Heat-bath dynamics of sequences of 4 letters with forbidden neighbours

Each site of an infinite chain holds one of a, b, c, d. There may be no string bd, cc, db or dd. A configuration's weight has a factor 3 for each b. At rate 1 each site is redrawn given all the others. Bound the generator's gap Δ in equilibrium.

All bounds are rounded outwards (lower ones down, upper ones up). The percentage width comes from the printed bounds, as does the percentage after “at least”, which is rounded down.

Minus the generator is H = Σhᵢ, with projectors hᵢ = 1 − (conditional average over site i). In each context, with a dot for that site, the odds of a:b:c:d are
1:3:1:1 in a·a
1:3:1:0 in a·b b·a b·b
1:3:0:1 in a·c c·a c·c
1:0:1:0 in a·d b·d d·a d·b d·d
1:3:0:0 in b·c c·b
Elsewhere its value is forced.
The moves connect all fillings of 2 or more sites, so only constants are invariant.

Path coupling gives Δ ≥ κ if a one-site difference between two copies always heals faster, by κ, than it spreads. The same update rule extends to forbidden configurations, so the copies may pass through those. The difference heals at rate 1, and spreads at the total variation by which it shifts a neighbour's law. When the site beyond is a, b, c, d, that is:
difference | either side | worst total
a/b | 1/6, 0, 1/5, 0 | 2/5
a/c | 1/6, 1/5, 0, 1/2 | 1
a/d | 2/3, 3/5, 4/5, 0 | 8/5
b/c | 1/5, 1/5, 1/5, 1/2 | 1
b/d | 3/5, 3/5, 3/4, 0 | 3/2
c/d | 4/5, 3/4, 4/5, 1/2 | 8/5
So κ = 1 − 8/5 = −3/5, which fails.

H² is H plus anticommutators, and only nearby ones can be negative. They obey {hᵢ,hⱼ} ≥ −c(hᵢ + hⱼ), with c the largest canonical correlation below 1 between the two sites, given the rest. The leading cases, one for each nonzero value:
context | joint weights | c²
a··a | [[1,3,1,1], [3,9,3,0], [1,3,0,1], [1,0,1,0]] | 90000x³ − 23500x² + 1381x − 9 = 0, x = 0.178
a··b | [[1,3,1,0], [3,9,3,0], [1,3,0,0], [1,0,1,0]] | (200x − 3)(15x − 2) = 0, x = 2/15
a··c | [[1,3,0,1], [3,9,0,0], [1,3,0,1], [1,0,0,0]] | 600x² − 149x + 9 = 0, x = 0.145
a··d | [[1,0,1,0], [3,0,3,0], [1,0,0,0], [1,0,1,0]] | 1/12
b··b | [[1,3,1,0], [3,9,3,0], [1,3,0,0], [0,0,0,0]] | 1/25
b··c | [[1,3,0,1], [3,9,0,0], [1,3,0,1], [0,0,0,0]] | 3/25
b··d | [[1,0,1,0], [3,0,3,0], [1,0,0,0], [0,0,0,0]] | 1/10
c··c | [[1,3,0,1], [3,9,0,0], [0,0,0,0], [1,0,0,0]] | 400x² − 121x + 9 = 0, x = 0.171
d··d | [[1,0,1,0], [0,0,0,0], [1,0,0,0], [0,0,0,0]] | 1²/(2·1·2·1) = 1/4
So c ≤ 1/2: H² ≥ (1 − 2c)H just fails.

The transfer matrix on a, b, c, d is [[1,3,1,1], [1,3,1,0], [1,3,0,1], [1,0,1,0]]. From x⁴ − 4x³ − 6x² + 5x + 3 = 0 its top eigenvalue is 4.979, with left vector (1, 2.778, 0.8327, 0.3681) and right (1, 0.9261, 0.8327, 0.3681). Unrounded, these give P(aa) = 0.04563, P(ab) = 0.12676, P(ac) = 0.03800, P(ad) = 0.01679, P(ba) = 0.12676, P(bb) = 0.35217, P(bc) = 0.10556, P(ca) = 0.03800, P(cb) = 0.10556, P(cd) = 0.01399, P(da) = 0.01679, P(dc) = 0.01399.

Upper bounds. A test function Σₓe^(ikx)uₓ gives Δ ≤ f/S, its Dirichlet form over its variance, per site. Below, [w] is 1 where the string w occurs and 0 elsewhere. For u = [c] − [d] at k = π, f sums probability × rate × |change|² over one direction of each move that contributes: a(c→a)a 0.009164 × 1/6 × 1; a(c→a)b 0.02546 × 1/5 × 1; a(c→a)d 0.003373 × 1/2 × 1; a(c→b)a 0.009164 × 1/2 × 1; a(c→b)b 0.02546 × 3/5 × 1; a(d→a)a 0.009164 × 1/6 × 1; a(d→a)c 0.007631 × 1/5 × 1; a(d→b)a 0.009164 × 1/2 × 1; a(d→b)c 0.007631 × 3/5 × 1; a(d→c)a 0.009164 × 1/6 × 4; b(c→a)a 0.02546 × 1/5 × 1; b(c→a)b 0.07073 × 1/5 × 1; b(c→a)d 0.009371 × 1/2 × 1; b(c→b)a 0.02546 × 3/5 × 1; b(c→b)b 0.07073 × 3/5 × 1; c(d→a) 0.01399 × 1/5 × 1; c(d→b) 0.01399 × 3/5 × 1; d(c→a) 0.01399 × 1/2 × 1. S is the Fourier sum of the covariances at all distances, and both come from unrounded values. The best few distinct bounds from each length of string, with k the best multiple of π/2 or π/3 for each u:
u | mean | covariance at distance 0, 1, … | k | S | f | Δ ≤
[c] | 0.158 | 0.133, −0.0248, 0.00695 | π | 0.2015 | 0.1183 | 0.588
[b] − [c] | 0.427 | 0.560, −0.0412, 0.0335 | π | 0.7274 | 0.4909 | 0.675
[b] − [d] | 0.554 | 0.309, 0.0456, 0.0121 | 0 | 0.4275 | 0.2775 | 0.650
[c] − [d] | 0.127 | 0.172, −0.0440, 0.0126 | π | 0.2958 | 0.1463 | 0.495
[bb] | 0.352 | 0.228, 0.0882, 0.00383 | 0 | 0.421 | 0.432 | 1.03
[bc] | 0.106 | 0.0944, −0.0111, 0.00163 | π | 0.122 | 0.114 | 0.935
Optimizing u on 2, 3, 4, 5 sites (8, 26, 81, 255 parameters, 0.4 s) gives Δ ≤ 0.445, 0.4358, 0.4356, 0.4356 at k = π.

Lower bounds. Let εₘ be the least nonzero level of m consecutive terms with the worst fixed boundary. Terms more than 1 apart commute, so their products are ≥ 0, and ‖h‖ ≤ 1. Squaring the block and adding its translates, as Knabe did, then gives Δ ≥ (mεₘ − 1)/(m − 1). Gosset and Mozgunov's weights j(m + 1 − j) on the terms give (35/32)(ε₅ − 1/7) at m = 5. A semidefinite program also finds a γ for which H² − γH splits into positive m-term pieces and positive distant products, so Δ ≥ γ.
m | largest matrix | εₘ ≥ | that boundary | Knabe | Gosset–Mozgunov | unknowns in the program | γ | seconds
2 | 12 | 1/2 | d…d | none | none | 31 | 0.257 | 0.09
3 | 38 | 0.4953 | a…a | 0.242 | 0.271 | 422 | 0.4259 | 0.3
4 | 119 | 0.4799 | a…a | 0.306 | 0.333 | 4543 | 0.4340 | 29
5 | 374 | 0.4657 | a…a | 0.332 | 0.353 | – | not run | 0.5

So 0.4340 ≤ Δ ≤ 0.4356, a width of 0.37% of the upper bound. The level ε₅ exceeds Δ by at least 6.9%.